Temple's bound for the bare nuclei of NeH₂⁺ with one electron, NeH₂¹¹⁺

Nuclei 1–3, of charges 10, 1, 1, are fixed on the z axis at 0, 2.25 and 4.35. An electron in ℝ³, at distances r₁, r₂, r₃ from them, has H = −½Δ − 10/r₁ − 1/r₂ − 1/r₃ in atomic units. We enclose its ground energy E from a trial function's mean ⟨H⟩ and variance σ².

Bounds are rounded outwards (lower ones down, upper ones up), and gaps come from the printed numbers. Each basis's ⟨H⟩ and Eckart's numerator are rounded up, and ρ and Eckart's denominator down.

The point group is C∞v, and no two sites are equivalent. The distances, which the sums use unrounded, are
site | to 1 | to 2 | to 3 | others' charge/distance, summed | ⟨H⟩ in its 1s orbital
1 | 0 | 2.25 | 4.35 | 0.674 | −50.7
2 | 2.25 | 0 | 2.1 | 4.92 | −5.24
3 | 4.35 | 2.1 | 0 | 2.78 | −3.25

The ground state has no node, so the group leaves it unchanged, and all trial functions below are invariant too. If ρ is at most the next level of that symmetry, then ⟨(H−E)(H−ρ)⟩ ≥ 0, so E ≥ ⟨H⟩ − σ²/(ρ − ⟨H⟩) once ⟨H⟩ < ρ. Birman–Schwinger with N Sturmian shells on each of the 3 sites and a bounded tail certifies these floors under the first three such levels:
N | lowest | second | third | time
2 | −56.9 | −16.1 | −16.1 | 40 ms
4 | −54.1 | −14.6 | −14.6 | 30 ms
6 | −52.9 | −14.1 | −14.0 | 40 ms
8 | −52.3 | −13.8 | −13.7 | 60 ms
12 | −51.6 | −13.6 | −13.4 | 0.1 s
20 | −51.04 | −13.36 | −13.20 | 1.1 s
So take ρ = −13.4.

As a first trial function u, add up
3e^(−10r₁²) + 10e^(−50r₁²) + 7e^(−300r₁²).
With T = −½Δ and V = T − H, normalized u has ⟨T⟩ = 46.1, ⟨V⟩ = 96.2, ‖Tu‖² = 7828, 2⟨Tu,Vu⟩ = 20788 and ⟨V²⟩ = 17597. So ⟨H⟩ is in [−50.2, −50.1] and σ² = ‖Hu‖² − ⟨H⟩² ≈ 7828 − 20788 + 17597 − 2510, from unrounded integrals, is at most 2127, which gives E ≥ −50.2 − 2127/36.7 ≥ −109.

Now give each site Gaussians with exponents 2.5×2.5ʲ, j = 0–31 for s, 1–10 for p, 1–6 for d and 2–4 for f, and keep their combinations of that symmetry; the interval integrals take 1.4 s. Temple uses the Ritz vector, and Lehmann's bound is Temple's maximized over the basis, which grows in j or in angular momentum, whichever gives the smaller σ². The split is the percentage of σ² within 0.012 of a site, from 0.012 to 0.12, and beyond 0.12 (uncertified).
basis | size | ⟨H⟩ | σ² ≤ | split | Temple | Lehmann | its gap/(−E)
s, j≤3 | 12 | −46.37 | 2544 | 40/53/7 | −123.6 | −53.2 | 13%
s, j≤6 | 21 | −50.54 | 1798 | 88/12/<1 | −99.0 | −53.1 | 5.1%
s, j≤10 | 33 | −50.67 | 357 | 100/<1/<1 | −60.3 | −52.7 | 4.0%
s, j≤15 | 48 | −50.674 | 37.3 | 100/<1/<1 | −51.68 | −51.38 | 1.4%
s, j≤20 | 63 | −50.6742 | 3.82 | 99/<1/1 | −50.777 | −50.772 | 0.19%
s, j≤25 | 78 | −50.6742 | 0.413 | 93/1/6 | −50.686 | −50.686 | 0.023%
s, j≤31 | 96 | −50.67424 | 0.0534 | 47/8/45 | −50.6757 | −50.6757 | 0.0029%
sp, j≤31 | 126 | −50.67425 | 0.0529 | 48/8/44 | −50.6757 | −50.6757 | 0.0029%
spd, j≤31 | 144 | −50.67425 | 0.0529 | 48/8/44 | −50.6757 | −50.6757 | 0.0029%
spdf, j≤31 | 153 | −50.67425 | 0.0529 | 48/8/44 | −50.6757 | −50.6757 | 0.0029%
In the last row Temple's bound is 0.0529/37.3 ≈ 0.0014 under ⟨H⟩, and beats the Sturmian floor −51.04.

Raising the top exponent from 2.3×10⁶ to 2.3×10⁸ divides σ² by 9.8 and lifts Temple's bound by 0.90, while the unrounded ⟨H⟩ moves by 6×10⁻⁷. In the row s, j≤3, Lehmann's vector cuts Temple's error, measured from −50.67425, 29-fold although only 14% of it is the wanted state; 86% is the last row's second Ritz state, at −13.1.

Leaving out some of the 153 functions moves the two unrounded bounds as follows:
left out | ⟨H⟩ rises by | Lehmann falls by
j>10 | 0.00057 | 2.0
exponents up to 6.25 | 0.12 | 0.029
p | 1.4×10⁻⁵ | 2.7×10⁻⁶
d | 7.7×10⁻⁸ | 4.6×10⁻⁸
f | <10⁻⁸ | <10⁻⁸
those on {1} | 47 | no bound is left
those on {2} | <10⁻⁸ | <10⁻⁸
those on {3} | <10⁻⁸ | <10⁻⁸

With ρ = −16.1 from N = 2, Temple's last gap would be 0.0015 in place of 0.0014. Lehmann's method can't use the third floor, −13.2, as the second Ritz value, −13.10, isn't clearly under it. By Eckart's inequality, at most (⟨H⟩ − E)/(ρ − E) ≤ 0.0015/37.2 ≤ 4.1×10⁻⁵ of the last Ritz vector's squared norm lies outside the true state. Altogether −50.6757 ≤ E ≤ −50.67425.